Bosons with pair hopping on the triangular lattice at filling 1/2

Each site of the infinite triangular lattice holds any number of bosons, n = b†b. A site has 6 neighbours.
H = −Σ_⟨ij⟩ K_ij + Σ u_i, with K_ij = b_i†b_j + (1/3)b_i†²b_j² + h.c. and u = 5n(n − 1).
Bound e, the lowest energy per site at mean density ⟨n⟩ = 1/2.

Bounds and percentage ranges are rounded outwards (lower ends down, upper ends up). Gaps and other percentages come from the printed numbers.

Anderson's bound writes H as a sum of overlapping cluster Hamiltonians h, each at least its lowest level. A chemical potential handles the density: replacing u by v = u + 3.4n shifts e by 1.7. Each h conserves N = Σ n, so small N can be diagonalized (levels at or near the minimum are rounded down, to certified floors). For the tail of large N, h is bounded by a sum of one-site floors, since K_ij ≤ κ_i + κ_j with κ = (2/3)n + (1/3)n².
A bond has h = −K₁₂ + (1/6)(v₁ + v₂). On |1, 1⟩, |2, 0⟩ (symmetrized) it is [17/15, −2; −2, 32/15]. For N = 0…2 the lowest levels are 0, −0.4334, −0.428. For whole n the floor is 0.5n² − (14/15)n ≥ 0.6n − 16/15 on each end, so h ≥ 0.6N − 32/15, which is at least −0.3334 from N = 3 on. So e ≥ −1.7 + 3 × (−0.4334) ≥ −3.001.

For the star of bonds around a site, let h be 0.53u + 2n at the centre, plus the mean of 0.47u + 1.98n − 3K over its 6 neighbours. For N = 0…7 the lowest levels are 0, −0.317, −0.506, −0.5955, −0.5958, −0.508, −0.329, −0.054, and none is below 0.319 from there to N = 12. For whole n the floor is 1.65n² − 2.65n ≥ 0.3n − 1.3 on the centre and 0.225n² − 0.395n ≥ 0.3n − 0.49 on each of 6 tips, so h ≥ 0.3N − 4.24, which is at least −0.34 from N = 13 on. The stars add up to H with u replaced by u + 3.98n, so e ≥ −1.99 − 0.5958 ≥ −2.586.

Trial states bound e from above. The best Gutzwiller product of one-site states that was found has probabilities P(0), P(1), … ≈ 0.562, 0.381, 0.053, 0.004, <0.001, … with |⟨b⟩| = 0.69. From its unrounded amplitudes, on-site energy 0.665 and hopping −3.112 give e ≤ −2.447. Products of clusters of 2 sites, holding 1/6 of the bonds, give −2.450. Those of 3 sites, holding 1/3 of the bonds, give −2.455. Those of 4 sites, holding 5/12 of the bonds, give −2.457.

In the table, a cluster's bonds first have equal weights within a class, each with its share of its ends. Then each u, n and bond gets its own weight. The chemical potential is optimized for every entry. Sectors up to the listed N are certified one by one, on symmetric states, which hold the lowest level by Perron–Frobenius. A double star is a bond and every bond that touches it. A star's rim is the bonds among its tips. Gaps from the reweighted bounds to −2.457 are relative to T = 3.10, the size of the hopping energy in the cluster product.
clusters | sites | N ≤ | states in the largest sector | e ≥ (equal) | e ≥ (reweighted) | gap | seconds
bonds | 2 | 24 | 13 | −3.001 | −3.001 | 18% | 0.05
triangles | 3 | 5 | 5 | −2.733 | −2.733 | 8.9% | 0.03
two triangles on one bond | 4 | 6 | 30 | −2.715 | −2.713 | 8.3% | 0.08
stars | 7 | 12 | 227 | −2.587 | −2.586 | 4.2% | 0.3
stars with their rims | 7 | 12 | 1725 | −2.593 | −2.586 | 4.2% | 1
double stars | 10 | 17 | 74047 | −2.563 | −2.559 | 3.3% | 45

Once averaged over the lattice's symmetries, a state has the same ⟨n⟩, ⟨u⟩ and ⟨K⟩ throughout each class, and reweighting exploits that. The optimum of the equally weighted double stars has these uncertified averages:
part | averages | its best share of the class's u or K
α: 2 sites of degree 6 | ⟨n⟩ = 0.50, ⟨u⟩ = 0.541 | 0.62
β: 6 sites of degree 1 | ⟨n⟩ = 0.50, ⟨u⟩ = 0.493 | 0.23
γ: 2 sites of degree 2 | ⟨n⟩ = 0.50, ⟨u⟩ = 0.522 | 0.15
1 bond α–α | ⟨K⟩ = 1.01 | 0.20
6 bonds α–β | ⟨K⟩ = 1.03 | 0.49
4 bonds α–γ | ⟨K⟩ = 1.03 | 0.31
After reweighting, ⟨u⟩ = 0.531 on sites and ⟨K⟩ = 1.03 on bonds. Leaving the weights of n, of u or of the bonds unoptimized gives −2.560, −2.562 or −2.562. With all weights free, also making equivalent sites agree on every P(n) up to n = 4 adds nothing visible. At the reweighted optimum (−2.559) the 10-site cluster has N = 5, and P(n) ≈ 0.551, 0.400, 0.047, 0.002, <0.001, … on a site of degree 6, against 0.560, 0.384, 0.052, 0.004, <0.001, … in the cluster product. Thus −2.559 ≤ e ≤ −2.457, and the Gutzwiller bound is too high by 0.32% to 3.7% of T.

With the hopping scaled by s, using reweighted stars with their rims:
s | e ≥ | Gutzwiller e ≤ | its largest |⟨b⟩|
1/4 | −0.504 | −0.437 | 0.58
1/2 | −1.125 | −1.010 | 0.64
3/4 | −1.830 | −1.694 | 0.67
5/4 | −3.372 | −3.243 | 0.70
As e is concave in s, the true hopping energy at s = 1 is at least (−3.372 + 2.457)/0.25 = −3.66 and at most (−2.457 + 1.125)/0.5 = −2.664.